Barta's bound for the Heisenberg model on a 15-site fragment of the square lattice

For 15 spins 1/2, H = Σ Sᵢ·Sⱼ over 20 bonds: the path 6–7–…–10, 1–2, 1–3, 2–4, 3–4, 3–8, 4–5, 4–9, 5–10, 6–11, 7–12, 8–13, 11–12, 12–13, 12–14, 13–15, 14–15. Bound the lowest energy E with total Sᶻ = 1/2, and the step from E to the lowest energy with Sᶻ = 3/2.

Bounds are rounded outwards (lower ones down, upper ones up) unless marked “about”. Errors and the step's range come from the printed bounds.

Rotating the sublattice {1,4,6,8,10,12,15} by π about z (Marshall) makes every exchange element −1/2, so E ≥ min Hψ/ψ for any ψ > 0 on the 6435 configurations with 7 spins down. By Lieb–Mattis the ground state has spin (8 − 7)/2 = 1/2, so E is its energy. If a counts antiparallel bonds, ψ = 1 has Hψ/ψ = 5 − a. As a is at most 20 and averages 20×2×7×8/(15×14) = 32/3, −15 ≤ E ≤ −5.666.

Take ψ = tᵃ with t = 1.31. Exchanging an antiparallel bond's spins adds −½t^(the change in a) to the diagonal energy. The worst configuration at each a:
a | configurations | down spins of the worst | Hψ/ψ
20 | 1 | {1,4,6,8,10,12,15} | −5 − ½(4t⁻² + 4t⁻³ + 4t⁻⁴ + 8t⁻⁵) ≥ −8.772
18 | 10 | {1,4,7,10,11,13,14} | −4 − ½(4t⁻¹ + 4t⁻² + 4t⁻³ + 4t⁻⁴ + 2t⁻⁵) ≥ −8.521
17 | 24 | {1,4,6,8,10,13,14} | −3.5 − ½(t + 2 + 3t⁻¹ + 3t⁻² + 4t⁻³ + 2t⁻⁴ + 2t⁻⁵) ≥ −8.663
16 | 56 | {1,4,6,7,10,13,14} | −3 − ½(t² + t + 4t⁻¹ + 4t⁻² + 4t⁻³ + 2t⁻⁴) ≥ −8.435
15 | 156 | {1,3,4,6,10,12,15} | −2.5 − ½(t⁵ + 1 + 4t⁻¹ + 5t⁻² + 2t⁻³ + 2t⁻⁴) ≥ −8.697
14 | 306 | {1,5,6,8,9,13,14} | −2 − ½(4t + 4 + 4t⁻¹ + 2t⁻²) ≥ −8.730
13 | 652 | {1,4,6,7,10,12,14} | −1.5 − ½(t⁵ + t³ + t² + 2 + 2t⁻¹ + 2t⁻² + 2t⁻³ + 2t⁻⁴) ≥ −8.542
12 | 929 | {1,3,6,8,10,13,14} | −1 − ½(t⁵ + t² + 3t + 3 + 3t⁻¹ + t⁻²) ≥ −8.689
11 | 1184 | {2,3,5,7,8,12,13} | −0.5 − ½(t⁵ + 2t³ + 2t² + 1 + 2t⁻¹ + 3t⁻²) ≥ −8.531
10 | 1308 | {1,3,6,7,8,10,15} | −½(2t⁵ + 2t² + 2t + 2 + 2t⁻¹) ≥ −8.648
9 | 896 | {1,3,5,7,8,12,13} | 0.5 − ½(t⁵ + 3t³ + 3t² + 2) ≥ −8.376
8 | 541 | {1,3,5,6,7,8,10} | 1 − ½(t⁵ + 2t³ + 3t² + 2t) ≥ −7.062
7 | 220 | {1,3,6…10} | 1.5 − ½(2t⁵ + 2t³ + 3t²) ≥ −7.181
6 | 106 | {1…7} | 2 − ½(t⁵ + 2t³ + 2t² + t) ≥ −4.549
5 | 36 | {1…6,11} | 2.5 − ½(2t⁵ + t⁴ + t³ + t²) ≥ −4.813
4 | 8 | {1,2,3,4,8,9,10} | 3 − ½(2t³ + t² + 1) ≥ −0.607
2 | 2 | {1…5,9,10} | 4 − ½(2t³) ≥ 1.751
So E ≥ −8.772. Raising t worsens the row a = 15, and lowering it a = 20. Numerically, those values of a hold 16% and 9.6% of the true state's weight.

For comparison, H is the sum of the stars of 2 and 4 bonds around {1,4,6,8,10,12,15}, with the minima −(2 + 2)/4 and −(4 + 2)/4, so E ≥ −4×1 − 3×1.5 = −8.5.

The eigenvector certifies −7.94544 ≤ E ≤ −7.94543. Barta's and Rayleigh's bounds, each optimized, with parameters counted after symmetry and errors relative to that upper end:
  tᵃ (1 parameter): −8.730 (9.9%) and −7.452 (6.2%)
  a factor per bond and site (9 parameters): −8.523 (7.3%) and −7.637 (3.9%)
  + pairs at distance 2 (17 parameters, 0.2 s): −8.243 (3.7%) and −7.855 (1.1%)
  + all pairs (25 parameters, 0.1 s): −8.194 (3.1%) and −7.922 (0.29%)
Rayleigh's best t is about 1.449, and at its unrounded value Barta's bound is about −11.6.

With 6 spins down, such functions give [−7.485, −7.144]. So by them alone the step lies between −7.485 + 7.922 = 0.437 and −7.144 + 8.194 = 1.05. That sector's eigenvector certifies [−7.17668, −7.17667], and the two eigenvectors narrow the difference to [0.76875, 0.76877].